Ground-state bootstrap of a soft mode with two components

On the whole of ℝ², with ħ = 1, H = ½(p_x² + p_y²) + V and
  V = −(x² + y²) − (x² + y²)² − 0.5x²y² + 0.25(x² + y²)³.
Bound the ground energy E₀ on both sides.

Bounds, including derived ones, are rounded outwards (lower ones down, upper ones up). Widths and growth factors come from the printed numbers, and keep two significant digits.

Expanded, V = 0.25x⁶ + 0.75x⁴y² + 0.75x²y⁴ + 0.25y⁶ − x⁴ − 2.5x²y² − y⁴ − x² − y². The ground state is invariant under y → −y, x → −x and (x, y) → (y, x). The partial derivatives of V are
  V_x = 1.5x⁵ + 3x³y² + 1.5xy⁴ − 4x³ − 5xy² − 2x
  V_y = 1.5x⁴y + 3x²y³ + 1.5y⁵ − 5x²y − 4y³ − 2y
Stationarity, ⟨[H, O]⟩ = 0, gives
  O = xp_x: ⟨p_x²⟩ = 1.5⟨x⁶⟩ + 3⟨x⁴y²⟩ + 1.5⟨x²y⁴⟩ − 4⟨x⁴⟩ − 5⟨x²y²⟩ − 2⟨x²⟩
So E₀ = ⟨ε⟩, with ε = x⁶ + 3x⁴y² + 3x²y⁴ + y⁶ − 3x⁴ − 7.5x²y² − 3y⁴ − 2x² − 2y².

Every state has ⟨O†O⟩ ≥ 0, and the ground state also has ⟨O†[H, O]⟩ ≥ 0, as O cannot lower its energy. For O = ∂_x + W, with a polynomial W, these are ⟨P⟩ ≥ 0 and ⟨N⟩ ≥ 0, where
  P = xV_x + W² − W_x, N = ½V_xx − 2WV_x + 0.5|∇W|², and likewise in the other variables.

From below:
  O = ∂_x − 1.8x + 0.7x³ + 0.6xy²: P₁ = 1.99x⁶ + 3.84x⁴y² + 1.86x²y⁴ − 6.52x⁴ − 7.16x²y² − 0.86x² − 0.6y² + 1.8
  O = ∂_y − 1.8y + 0.6x²y + 0.7y³: P₂ = 1.86x⁴y² + 3.84x²y⁴ + 1.99y⁶ − 7.16x²y² − 6.52y⁴ − 0.6x² − 0.86y² + 1.8
  ε − 0.5P₁ − 0.5P₂ = 0.005x⁶ + 0.15x⁴y² + 0.15x²y⁴ + 0.005y⁶ + 0.26x⁴ − 0.34x²y² + 0.26y⁴ − 1.27x² − 1.27y² − 1.8
This equals −4.2 + Σ vᵀGv, where the positive pivots of G's Gaussian elimination show that it is a sum of squares:
  v = (y², x², 1), G = [0.3016, 0.242, −0.802; 0.242, 0.3016, −0.802; −0.802, −0.802, 2.4], pivots ≈ 0.30, 0.11, 0.034
  v = (xy², x³, x), G = [0.13178, 0.009, −0.206; 0.009, 0.005, −0.0208; −0.206, −0.0208, 0.334], pivots ≈ 0.13, 0.0044, 0.0016
  v = (y³, x²y, y), G = [0.005, 0.00911, −0.0208; 0.00911, 0.132, −0.206; −0.0208, −0.206, 0.334], pivots ≈ 0.0050, 0.12, 0.0026
Hence E₀ ≥ −4.2.

From above:
  O = ∂_x + 1.4x: N₃ = −4.2x⁶ − 8.4x⁴y² − 4.2x²y⁴ + 14.95x⁴ + 18.5x²y² + 0.75y⁴ − 0.4x² − 2.5y² − 0.02
  O = ∂_y + 1.4y: N₄ = −4.2x⁴y² − 8.4x²y⁴ − 4.2y⁶ + 0.75x⁴ + 18.5x²y² + 14.95y⁴ − 2.5x² − 0.4y² − 0.02
  −ε − 0.3N₃ − 0.3N₄ = 0.26x⁶ + 0.78x⁴y² + 0.78x²y⁴ + 0.26y⁶ − 1.71x⁴ − 3.6x²y² − 1.71y⁴ + 2.87x² + 2.87y² + 0.012
This equals −0.4 + Σ vᵀGv:
  v = (x², 1), G = [0.108, −0.19; −0.19, 0.412], pivots ≈ 0.11, 0.078
  v = (xy², x³, x), G = [0.304, 0.27, −0.983; 0.27, 0.26, −0.909; −0.983, −0.909, 3.25], pivots ≈ 0.30, 0.020, 0.0075
  v = (y³, x²y, y), G = [0.26, 0.238, −0.855; 0.238, 0.24, −0.817; −0.855, −0.817, 2.87], pivots ≈ 0.26, 0.022, 0.0051
Hence E₀ ≤ 0.4.

From below:
  O = ∂_x − 2.4x + 0.94x³ + 0.67xy²: P₅ = 2.3836x⁶ + 4.2596x⁴y² + 1.9489x²y⁴ − 8.512x⁴ − 8.216x²y² + 0.94x² − 0.67y² + 2.4
  O = ∂_x − 2.5x + 1.2x³ + 0.05xy²: N₆ = −3.6x⁸ − 7.35x⁶y² − 3.9x⁴y⁴ − 0.15x²y⁶ + 17.1x⁶ + 27.4x⁴y² + 8x²y⁴ − 4.97x⁴ − 20.115x²y² + 0.75125y⁴ − 25x² − 2.625y² + 2.125
  O = ∂_y − 2.4y + 0.67x²y + 0.94y³: P₇ = 1.9489x⁴y² + 4.2596x²y⁴ + 2.3836y⁶ − 8.216x²y² − 8.512y⁴ − 0.67x² + 0.94y² + 2.4
  O = ∂_y − 2.5y + 0.05x²y + 1.2y³: N₈ = −0.15x⁶y² − 3.9x⁴y⁴ − 7.35x²y⁶ − 3.6y⁸ + 8x⁴y² + 27.4x²y⁴ + 17.1y⁶ + 0.75125x⁴ − 20.115x²y² − 4.97y⁴ − 2.625x² − 25y² + 2.125
  ε − 0.51P₅ − 0.012N₆ − 0.51P₇ − 0.012N₈ = 0.0432x⁸ + 0.09x⁶y² + 0.0936x⁴y⁴ + 0.09x²y⁶ + 0.0432y⁸ − 0.420836x⁶ − 0.591135x⁴y² − 0.591135x²y⁴ − 0.420836y⁶ + 1.391745x⁴ + 1.36308x²y² + 1.391745y⁴ − 1.8062x² − 1.8062y² − 2.499
This equals −3.64 + vᵀGv:
  v = (x²y² + y⁴, x⁴ − y⁴, y², x², 1), G = [0.09, 0.045, −0.253, −0.2529855, 0.312; 0.045, 0.0432, −0.042582, −0.210418, 0.156; −0.253, −0.042582, 1.079745, 0.36954, −0.9031; −0.2529855, −0.210418, 0.36954, 1.079745, −0.9031; 0.312, 0.156, −0.9031, −0.9031, 1.141], pivots ≈ 0.090, 0.021, 0.028, 0.028, 0.0090
Hence E₀ ≥ −3.64.

Give weight 1 to x and y and weight 3 to each momentum. Both conditions, for all O up to a total weight, and stationarity, for products of two such O, form a semidefinite program in the moments. Its least and greatest ⟨H⟩ bound E₀, and its duals are checked exactly. The width between the bounds is relative to the zero-point energy, E₀ − min V ≈ 3.26.

constraints | free moments | lower | upper | width | seconds
⟨V⟩ with position moments only | 5 | −6.5791 | none | — | 0.02
weight 3, without ⟨O†[H, O]⟩ ≥ 0 | 5 | −4.12 | none | — | 0.03
weight 3 (12 operators) | 7 | −4.12 | −0.47 | 1.1 | 0.05
weight 4 (21 operators) | 12 | −3.45 | −1.55 | 0.58 | 0.08
weight 5 (33 operators) | 18 | −3.382 | −2.71 | 0.21 | 0.1
weight 6 (51 operators) | 24 | −3.3279 | −2.97 | 0.11 | 0.2
weight 7 (75 operators) | 33 | −3.32390 | −3.253 | 0.022 | 0.7
weight 8 (105 operators) | 42 | −3.3237096 | −3.308 | 0.0048 | 1
weight 9 (145 operators) | 53 | −3.32370580 | −3.323657 | 1.5×10⁻⁵ | 3
weight 10 (195 operators) | 65 | −3.32370578 | −3.32370554 | 7.4×10⁻⁸ | 8

Trial states give E₀ ≤ −2.87 (Hartree product) and E₀ ≤ −3.32370556 (60 oscillator states a variable). The bootstrap's upper bound passes the first at weight 6.

With constraints left out at weight 8, each bound's distance from the opposite end of the best interval, [−3.32370578, −3.32370556], grows by the factor in brackets:

restriction | lower | upper
no product of two momenta | −3.32419 (×120) | −3.13 (×12)
no O above weight 3 mixes variables | −3.345 (×5300) | −2.51 (×52)
⟨O†O⟩ only without momenta | −3.32425 (×130) | −3.258 (×4.2)
⟨O†[H, O]⟩ ≥ 0 only to weight 7, stationarity kept | −3.3237105 (×1.2) | −3.292 (×2.0)
⟨O†O⟩ only to weight 7 | −3.32382 (×28) | −3.285 (×2.5)

The same constraints bound other means. The further columns are uncertified.

mean of | certified at weight 8 | a loose optimum at weight 3, without ⟨O†[H, O]⟩ ≥ 0 | Hartree product state
x² | [1.3599, 1.3628] | 1.57 | 1.24
x²y² | [1.3071, 1.3153] | 2.47 | 1.52
x⁴ | [2.9658, 2.9720] | 2.47 | 2.30
p_x² | [1.167, 1.190] | 1.27 | 1.17

O = x − 0.11x³ − 0.06xy² has zero mean, ⟨O[H, O]⟩ ≤ 0.1718 and ⟨O²⟩ ≥ 0.6854, so E₁ − E₀ ≤ 0.251 (diagonalization gives 0.219). The variance of x is at least 1.359, so the dipole sum rule makes its polarizability at least 4 × 1.359² ≥ 7.387. The harmonic approximation min V + ½Σω, with min V ≈ −6.579 and ω ≈ 1.84, 6.21, gives −2.554, which is provably too high.